Young-diagram inequalities for an SU(4) strip with three sites, four triangles and one square per cell

For each n ∈ ℤ, the sites aₙ, bₙ and cₙ have four states (colours), P swaps two sites, and

H = Σₙ [P(aₙ, bₙ) + P(aₙ, cₙ) + P(bₙ, cₙ) + P(cₙ, aₙ₊₁) + P(cₙ, bₙ₊₁) + P(aₙ, aₙ₊₁) + P(bₙ, bₙ₊₁)].

Bound the ground-state energy per cell, e, in exact rationals.

Bounds and percentage ranges are rounded outwards (lower ends down, upper ends up), but values after ≈ are rounded to the nearest. The gap and percentages come from the printed bounds.

Averaged over n, let x = ⟨P(aₙ, bₙ)⟩, y = ⟨P(aₙ, cₙ) + P(bₙ, cₙ) + P(cₙ, aₙ₊₁) + P(cₙ, bₙ₊₁)⟩/4 and z = ⟨P(aₙ, aₙ₊₁) + P(bₙ, bₙ₊₁)⟩/2, so that e = x + 4y + 2z. A block here is two groups of sites, with one coupling inside each and one between them. The sum P(A) of all swaps in a group equals Σ(column − row) over the boxes of its Young diagram, which has at most four rows and is written by row lengths. The swaps across are P(A; B) = P(A ∪ B) − P(A) − P(B), and α⊗β → γ gives the diagrams of A, B and A ∪ B. A block's lowest level, averaged over its images under the lattice's symmetries, is a linear inequality on the means, and a linear program combines these.

Single bonds give x ≥ −1, y ≥ −1 and z ≥ −1, so e ≥ −1 − 4 − 2 = −7. Such blocks of three or four gain nothing in x, y and z alone.

Blocks of five sites:
- P(b₁, c₁, a₂; a₁, b₂) is least for [21]⊗[11] → [2111], at −5 − 0 + 1 = −4, so x + y + z ≥ −2 (the last optimum had −3).
- P(a₁, b₁, a₂, b₂; c₁) is least for [211]⊗[1] → [2111], at −5 + 2 = −3, so y ≥ −3/4 (was −1).
- P(a₁, c₁, c₂, a₃; a₂) is least for [211]⊗[1] → [2111], at −5 + 2 = −3, so y + z ≥ −3/2 (was −2).
Then e = (x + y + z) + 2y + (y + z) ≥ −2 − 3/2 − 3/2 = −5. An optimal point is x = −1/2, y = −3/4, z = −3/4.

Blocks of six sites:
- P(a₁, c₁, b₂, c₂, a₃; a₂) is least for [221]⊗[1] → [2211], at −5 + 2 = −3, tied with [311]⊗[1] → [3111], so x + 2y + 2z ≥ −3 (was −7/2).
Then e = (x + 2y + 2z) + 2y ≥ −3 − 3/2 = −9/2 = −4.5. An optimal point is x = −1, y = −3/4, z = −1/4.

Bring in the uncoupled p = ⟨P(aₙ, bₙ₊₁) + P(bₙ, aₙ₊₁)⟩/2, q = ⟨P(cₙ, cₙ₊₁)⟩ and r = ⟨P(aₙ, cₙ₊₁) + P(bₙ, cₙ₊₁) + P(cₙ, aₙ₊₂) + P(cₙ, bₙ₊₂)⟩/4, which must cancel in the end:
- 2P(b₁, c₁, a₂; a₁, b₂) − P(a₁, b₂) is least for [111]⊗[2] → [2111], at 2(−5 + 3 − 1) − 1 = −7, tied with [21]⊗[11] → [2111] and [21]⊗[2] → [221], so 4x + 4y + 4z − p ≥ −7.
- 3P(a₁, b₁, c₂; c₁, a₂, b₂) + P(a₁, b₁, c₂) + 3P(c₁, a₂, b₂) is least for [21]⊗[111] → [2211], at 3(−5 − 0 + 3) + 0 + 3×(−3) = −15, tied with [21]⊗[21] → [2211] and [3]⊗[111] → [3111], so 4x + 18y + 6z + 6p + 3q + 2r ≥ −15.
- 2P(b₁, c₂; b₂) − P(b₁, c₂) is least for [11]⊗[1] → [111], at 2(−3 + 1) − (−1) = −3, tied with [2]⊗[1] → [21], so 2y + 2z − r ≥ −3.
- 2P(b₁, a₂; c₁) − P(b₁, a₂) is least for [11]⊗[1] → [111], at 2(−3 + 1) − (−1) = −3, tied with [2]⊗[1] → [21], so 4y − p ≥ −3.
- 2P(c₁, c₂; a₂) − P(c₁, c₂) is least for [11]⊗[1] → [111], at 2(−3 + 1) − (−1) = −3, tied with [2]⊗[1] → [21], so 4y − q ≥ −3.
Then e = (17/23)(x + 2y + 2z) + (1/46)(4x + 4y + 4z − p) + (1/23)(4x + 18y + 6z + 6p + 3q + 2r) + (2/23)(2y + 2z − r) + (11/46)(4y − p) + (3/23)(4y − q) ≥ −51/23 − 7/46 − 15/23 − 6/23 − 33/46 − 9/23 = −101/23 ≈ −4.3913. An optimal point is x = −9/23, y = −16/23, z = −14/23, p = 5/23, q = 5/23, r = 9/23.

All two-group blocks of up to six among seven consecutive sites (ordered a₁, b₁, c₁, a₂, …), with 9 unknowns, stay at −101/23. The uncoupled p, q and r were picked with hindsight, by trying subsets of the means in this program's certificate.

From above, take products of antisymmetrized blocks. A swap is −1 inside one, and between blocks its mean is the chance of equal colours. Periods of 1, 2, 3 and 4 cells were searched.
- Single sites, repeated every two cells: give colour 1 to a₁, b₂, colour 2 to b₁, a₂ and colour 3 to c₁, c₂. Then x = 0, y = 0 and z = 0, so e ≤ 0.
- Pairs, repeated every four cells: antisymmetrize a₁b₁ in colours {1, 2}, c₁a₂ in colours {3, 4}, b₂c₂ in colours {1, 2}, a₃b₃ in colours {3, 4}, c₃a₄ in colours {1, 2} and b₄c₄ in colours {3, 4}. Then x = (−2×1 + 2×0)/4 = −1/2, y = (12×0 − 4×1)/16 = −1/4 and z = (4×0 + 4×1/2)/8 = 1/4, so e ≤ −1.
- Up to four sites, repeated every four cells: antisymmetrize a₁b₁c₁a₂ in a singlet, b₂c₂a₃b₃ in a singlet and c₃a₄b₄c₄ in a singlet. Then x = (−3×1 + 1/4)/4 = −11/16, y = (−10×1 + 6×1/4)/16 = −17/32 and z = (−2×1 + 6×1/4)/8 = −1/16, so e ≤ −47/16 = −2.9375.

Numerically, weighted clusters of 8 sites certify e ≥ −3.981 (0.8 s for the best cluster tried), and a matrix-product state of bond dimension 32 certifies e ≤ −3.404 (15 s). The gap between the rational bounds −101/23 and −47/16 is 1.454, about 28% of the best upper bound's depth below the infinite-temperature energy of 1.75. By the numerical bounds, the rational lower bound's own error is 28 to 68% of that gap.

The matrix-product state has x = −0.383, y = −0.583, z = −0.345, p = 0.202, q = 0.089 and r = 0.271 (uncertified).

With coupling J on the z bonds, e = x + 4y + 2Jz. Leaving out the uncoupled pairs, the inequalities above give:

J | optimal x, y, z | e ≥
0 to 1 | −1, −3/4, −1/4 | −4 − (1/2)J
1 to 2 | 0, −3/4, −3/4 | −3 − (3/2)J
2 to 4 | 0, −1/2, −1 | −2 − 2J